Band minimum with Rashba spin–orbit coupling, in an oblique lattice with plane group p2

A spin-½ particle in the infinite plane has H = p² + 0.3 p₁σy − 0.3 p₂σx + V, where p₁ and p₂ are the components of −i∇ along ∇x and across it (on the side of ∇y), and

V = −0.2 C₁ + 0.2 C₂ + 0.1 C₃
C₁ = cos x
C₂ = cos y
C₃ = cos(x − y)

The coordinates are the phases bᵢ·r of the cell's reciprocal basis, so ∇² = ∂x² + 0.5∂x∂y + 1.25∂y², with energies in units of ħ²b₁²/2m. Reciprocal vectors G = (h, j) have integer entries, and |G|² = h² + 0.5hj + 1.25j². Bound its least energy E₁ over all Bloch vectors. Γ is the point k = 0.

Bounds are rounded outwards (lower ones down, upper ones up), and squared distances are rounded up. Percentages come from the printed numbers.

Term by term, V ≥ v = −(0.2×1 + 0.2×1 + 0.1×1) = −0.5. First bound E₀, the least energy of p² + V, whose eigenfunction is positive and so fully symmetric.

function | t = p² | mean square
f₁ = 1 | 0 | 1
f₂ = cos x | 1 | 1/2
f₃ = cos y | 1.25 | 1/2
f₄ = cos(x − y) | 1.75 | 1/2
f₅ = cos(x + y) | 2.75 | 1/2
f₆ = cos 2x | 4 | 1/2
f₇ = cos(2x − y) | 4.25 | 1/2

C₁f₁ = f₂
C₂f₁ = f₃
C₃f₁ = f₄
Vf₁ = −0.2 f₂ + 0.2 f₃ + 0.1 f₄
C₁f₂ = (1/2) f₁ + (1/2) f₆
C₂f₂ = (1/2) f₄ + (1/2) f₅
C₃f₂ = (1/2) f₃ + (1/2) f₇
Vf₂ = −0.1 f₁ + 0.05 f₃ + 0.1 f₄ + 0.1 f₅ − 0.1 f₆ + 0.05 f₇

Orthogonal to f₁ and f₂, p² + V ≥ t + v ≥ 1.25 − 0.5 = 0.75. So E = −0.053 is a lower bound if the Schur complement of p² + V − E on f₁ and f₂ is nonnegative. Each other function lowers that by at most the product of its couplings over t + v − E, which leaves [[a, b], [b, c]], with
a = 0.053 − 0.02/0.803 − 0.005/1.303 ≥ 0.0242
c = 0.5265 − 0.00125/0.803 − 0.005/1.303 − 0.005/2.303 − 0.005/3.553 − 0.00125/3.803 ≥ 0.5171
|b| = |−0.1 − 0.005/0.803 − 0.005/1.303| ≤ 0.1101
As a > 0 and ac ≥ b², E₀ ≥ −0.053. From above, f₁ + u f₂ has energy (−0.2 u + 0.5 u²)/(1 + 0.5 u²), and u = 0.2 gives E₀ ≤ −0.019. More functions give −0.04188 ≤ E₀ ≤ −0.04187.

Without V the least energy is min [p² − 0.3 |p|] = −0.0225, so E₁ ≥ −0.5225. Multiplying the minimizing spinor plane wave by that eigenfunction gives E₁ ≤ E₀ − 0.0225 ≤ −0.0643. Completing squares, H = (p₁ + 0.15σy)² + (p₂ − 0.15σx)² − 0.045 + V. A gauge field, even a matrix one, can't bring the kinetic energy below that of the spinor's modulus, so this diamagnetic inequality gives E₁ ≥ E₀ − 0.045 ≥ −0.0869. Or give a share s of p² to the spin terms and the rest to V, and add the two parts' least energies. These rows include the best of s = 0.1, 0.2, …, 0.9:

s | spin part ≥ | lattice part ≥ | E₁ ≥
0.2 | −0.1125 | −0.0530 | −0.1655
0.4 | −0.0563 | −0.0715 | −0.1278
0.6 | −0.0375 | −0.1068 | −0.1443

V's symmetries, with the spin turned to match, and time reversal leave 1/2 of the zone, a polygon with corners (5/38, −10/19), (−5/38, 10/19), (23/38, −8/19), (15/38, 8/19) and (15/38, −11/19). Keep 82 spinor waves, and use H ≥ p² − 0.3 |p| − 0.5 on the rest, with |p| ≥ |G| − max |k|, in a Schur complement at energy 0.5, to get a lower matrix. Cut the domain into cells, and let μ be the lower matrix's least eigenvalue at k, which is at most the lowest band there. For any point c, μ − |k − c|² is concave in k, so its least value at the corners bounds the whole cell. With rounded entries, eight triangles give E₁ ≥ −0.0925:

corners | μ there | c | squared distance to c | least difference
(0, 0), (−5/38, 10/19), (15/76, 4/19) | −0.0457, 0.0738, −0.0351 | (0, 0.17) | 0.0362, 0.1526, 0.0451 | −0.0819
(5/38, −10/19), (0, 0), (5/19, −1/19) | 0.0738, −0.0457, −0.0558 | (0.15, −0.17) | 0.1624, 0.0459, 0.0367 | −0.0925
(5/38, −10/19), (23/38, −8/19), (5/19, −1/19) | 0.0738, 0.1249, −0.0558 | (0.22, −0.2) | 0.1554, 0.1670, 0.0322 | −0.0880
(5/38, −10/19), (23/38, −8/19), (15/38, −11/19) | 0.0738, 0.1249, 0.1249 | (0.32, −0.48) | 0.0426, 0.0942, 0.0142 | 0.0307
(15/76, 4/19), (−5/38, 10/19), (15/38, 8/19) | −0.0351, 0.0738, 0.1249 | (0.13, 0.27) | 0.0070, 0.1171, 0.1187 | −0.0433
(5/19, −1/19), (0, 0), (15/76, 4/19) | −0.0558, −0.0457, −0.0351 | (0.15, 0.05) | 0.0202, 0.0294, 0.0383 | −0.0760
(5/19, −1/19), (15/76, 4/19), (15/38, 8/19) | −0.0558, −0.0351, 0.1249 | (0.29, 0.05) | 0.0153, 0.0334, 0.2026 | −0.0777
(5/19, −1/19), (23/38, −8/19), (15/38, 8/19) | −0.0558, 0.1249, 0.1249 | (0.43, 0) | 0.0357, 0.2155, 0.2155 | −0.0915

Ritz's value at about (0.094, −0.126), found by the bisection below, gives E₁ ≤ −0.066614. The slack is the distance to the best upper bound, as a share of E₀ − E₁ ≈ 0.0247. Now bisect the worst cell repeatedly, each half keeping its parent's bound if that is better. Here the corner values and distances aren't rounded.

method | E₁ ≥ | slack | time
diamagnetic | −0.0869 | 82% | –
sharing, s = 0.4 | −0.1278 | 248% | –
three triangles | −0.2616 | 789% | 19 ms
eight triangles | −0.0911 | 99% | 0.1 s
30 triangles | −0.0703 | 15% | 0.4 s
120 triangles | −0.066695 | 0.33% | 1.6 s
500 triangles | −0.066615 | 0.0040% | 5.7 s

So −0.066615 ≤ E₁ ≤ −0.066614. At Γ the band is at least −0.0457, so the minimum isn't there. The spin terms gain between 1.09 and 1.10 times what they do without V. At other couplings:

spin–orbit terms times | E₀ − E₁ | without V | a near-best k
0.5 | [0.0061, 0.0062] | 0.0056 | (0.04, −0.07)
1 | [0.0247, 0.0248] | 0.0225 | (0.09, −0.13)
1.5 | [0.0561, 0.0562] | 0.0506 | (0.17, −0.17)